A moment bootstrap for the Hubbard model on a two-dimensional net with four-rings, hexagons and three sites per cell at n = 1

Spin-½ electrons move on an infinite two-dimensional lattice with sites A, B and C in each cell. Each cell's bonds, with the far end's cell offset in brackets, are of three types:
  α: A–C, C–A(1,0)
  β: B–C, B–C(1,0)
  γ: B–C(0,1)
Coordination numbers are 2 for A, 3 for B, and 5 for C.

  H = −Σ_bonds t T_ij + Σ_sites (U/2) q_i²,

with T_ij = Σ_σ (c†_iσ c_jσ + h.c.) and q_i = n_i − 1. Here t = 1 and U = 4. There is n = 1 electron per site, and e is the ground-state energy per site. Which families of operators raise the lower bound on e most?

Bounds on e are rounded outwards (lower ones down, upper ones up). Gaps and percentages come from the rounded bounds.

For any operators O_a, the matrix ⟨O_a† O_b⟩ is positive semidefinite. The expectation values (moments) of a ground state averaged over the symmetries of H, particle–hole included, obey this. So the least energy of all symmetric moments that do, and that have the given density, is a lower bound, which a sum of squares certifies. Sites are named by position, so B10 is site B of cell (1,0). The equations of motion
  [c↑(A10), H] = −[c↑(C00) + c↑(C10)] + 4(n↓(A10) − ½) c↑(A10),
  [c↑(B00), H] = 4(n↓(B00) − ½) c↑(B00) − [c↑(C00) + c↑(C01) + c↑(C10)],
  [c↑(C11), H] = −[c↑(B01) + c↑(B10) + c↑(A11) + c↑(B11) + c↑(A21)] + 4(n↓(C11) − ½) c↑(C11)
suggest which O to try.

Positive density matrices on single bonds, kept throughout, give e ≥ −2.4802. At that optimum the amplitudes g = ⟨c†_i↑ c_j↑⟩ around site C have Σg² = 5 × 0.479² ≈ 1.147, above Pauli's limit ⟨n↑⟩(1 − ⟨n↑⟩) = 0.500 × 0.500 ≈ 0.250. Operators are taken from windows: those of radius 0 to 2, counted in bonds, around the sites A00 C00 hold 2, 7 and 15 sites. Taking as O every c_i and c†_i in the largest window gives −1.3355. That optimum has Σg² = 2 × 0.2144² + 3 × 0.2152² ≈ 0.231. The site is empty, spin up, spin down or doubly occupied with probabilities 0.024, 0.476, 0.476 and 0.024, for which Cauchy–Schwarz allows 0.476(√0.024 + √0.024)² ≈ 0.046, so no state has these moments. Adding b_iσ = (2n_i,−σ − 1)c_iσ gives −0.9264. With windows of radius 0, 1 and 2 this bound is −2.4802, −1.0331 and −0.9264.

Upper bounds come from trial states. Uncorrelated sites, filled at random so as to minimize just the on-site terms, have energy 0. A Hartree–Fock state (local spins up to 0.42, a net spin of 0.17 per site) gives e ≤ −0.6922. Separate strips holding 9/10 of the bonds, in matrix-product states of bond dimension 120, give e ≤ −0.6808. A gap is the distance from a lower bound to −0.6922, relative to the energy 0.6922 gained over the uncorrelated sites.

Each round now tries every remaining family and keeps the best. One-site operators fill the window of radius 2, and the others that of radius 1, which has 7 bonds. Here a pair i, j is a bond; a triple i, j, k is any three connected sites; l is two bonds from i; S is the spin. Adjoints and all spin components are included. The 4-site ρ is the density matrix of the sites B00 B01 C01 A11. A ground state also has ⟨[H, O]⟩ = 0, which is tried for number-conserving O of low degree whose equation needs no new moments. Trials above a size limit were skipped. Each entry is the rise of the rounded lower bound, in percent of the distance 0.2342 from −0.9264 to the upper bound, and 0 stands for anything under 0.05.
family | new moments at first | round 1 | round 2 | round 3 | round 4 | round 5 | round 6
{n_i, n_i², S_i, c†_i c_j} | 199 | 0 | 0 | 0 | 0 | 0.6 | kept
{c_i c_i, c_i c_j} | 64 | 0 | 0 | 0 | 0 | 0 | 0
q_i c_j | 120 | 5.1 | 0.6 | 0.2 | 0.1 | 0.1 | 0.2
S_i c_j | 134 | 17.4 | kept | kept | kept | kept | kept
c†_i c_j c_j | 116 | 0.6 | 0.8 | 0.1 | 0.1 | 0.2 | 0.2
S_i S_j | 35 | 0 | 0 | 0 | 0 | 0 | 0
q_i q_j | 22 | 0 | 0 | 0 | 0 | 0 | 0
S_i b_j | 134 | 5.8 | 3.5 | 2.4 | kept | kept | kept
c†_i c_j c_k | 931 | 1.8 | 4.7 | not tried | not tried | not tried | not tried
c_i c_j c_k | 192 | 0 | 0 | 0 | 0 | 0 | 0
c†_i c_l | 125 | 0 | 0 | 0 | 0 | 0 | 0.2
S_i c_l | 231 | 13.9 | 14.9 | kept | kept | kept | kept
4-site ρ | 456 | 3.4 | 2.2 | 0 | 0.3 | 0.3 | 0.4
⟨[H, O]⟩ = 0 | 0 | 0.3 | 6.4 | 2.0 | 2.0 | kept | kept
Once S_i c_j is in, the gain from ⟨[H, O]⟩ = 0 grows from 0.3% to 6.4%. Once S_i c_j is in, the gain from c†_i c_j c_k grows from 1.8% to 4.7%. Most of what q_i c_j offered in round 1 is also supplied by S_i c_j. Most of what ⟨[H, O]⟩ = 0 offered in round 2 is also supplied by S_i c_l.

In the ladder each row adds to those above it. The last columns are some uncertified means at one optimum. Sums and limits use their unrounded values.
added | moments | largest matrix | seconds for this solve alone | lower bound | gap | T_ij on α | T_ij on β | T_ij on γ | S_i·S_j on α | S_i·S_j on β | Σg² | its Cauchy–Schwarz limit
bonds only | 21 | 4 | <0.1 | −2.4802 | 258% | 1.916 | 1.916 | 1.916 | −0.483 | −0.483 | 1.147 | 0.229
c_i | 38 | 15 | <0.1 | −1.3355 | 93% | 0.858 | 0.861 | 0.861 | −0.713 | −0.713 | 0.231 | 0.046
b_i | 83 | 30 | <0.1 | −0.9264 | 34% | 0.783 | 0.751 | 0.868 | −0.425 | −0.353 | 0.194 | 0.207
S_i c_j | 217 | 44 | <0.1 | −0.8857 | 28% | 0.752 | 0.741 | 0.945 | −0.178 | −0.158 | 0.195 | 0.216
S_i c_l | 506 | 66 | 0.3 | −0.8508 | 23% | 0.737 | 0.739 | 0.925 | −0.159 | −0.137 | 0.190 | 0.217
S_i b_j | 800 | 80 | 0.6 | −0.8451 | 22% | 0.737 | 0.744 | 0.930 | −0.159 | −0.136 | 0.191 | 0.218
⟨[H, O]⟩ = 0 | 800 | 80 | 0.6 | −0.8403 | 21% | 0.772 | 0.712 | 0.894 | −0.161 | −0.136 | 0.188 | 0.217
{n_i, n_i², S_i, c†_i c_j} | 969 | 80 | 0.8 | −0.8390 | 21% | 0.772 | 0.706 | 0.886 | −0.163 | −0.137 | 0.186 | 0.214
4-site ρ | 1350 | 80 | 2 | −0.8381 | 21% | 0.773 | 0.706 | 0.883 | −0.164 | −0.137 | 0.186 | 0.215
A spin with five neighbours has Σ_j S_i·S_j ≥ −1.75. In the row 'b_i', site C holds a spin with probability 0.706, which allows −1.236, yet the sum is −1.951. The later rows respect this to 0.01 at that site.

From the bound −0.8381 after round 6, leaving out c_i costs 0.1452; b_i costs 0.1028; S_i c_l costs 0.0218; S_i c_j costs 0.0168; S_i b_j costs 0.0066; ⟨[H, O]⟩ = 0 costs 0.0060; {n_i, n_i², S_i, c†_i c_j} costs 0.0015; 4-site ρ costs 0.0009.

The gap 0.1459 of the best bound splits among the terms of H by the difference of their uncertified means:
term | coefficient per site | mean in the bound | in the best trial state | part of the gap
q_i² on A | 2/3 | 0.160 | 0.152 | −0.005
q_i² on B | 2/3 | 0.192 | 0.228 | 0.024
q_i² on C | 2/3 | 0.312 | 0.336 | 0.016
T_ij on α bonds | −2/3 | 0.773 | 0.695 | 0.052
T_ij on β bonds | −2/3 | 0.706 | 0.677 | 0.019
T_ij on γ bonds | −1/3 | 0.883 | 0.764 | 0.040

Result: −0.8381 ≤ e ≤ −0.6922, a gap of 21%.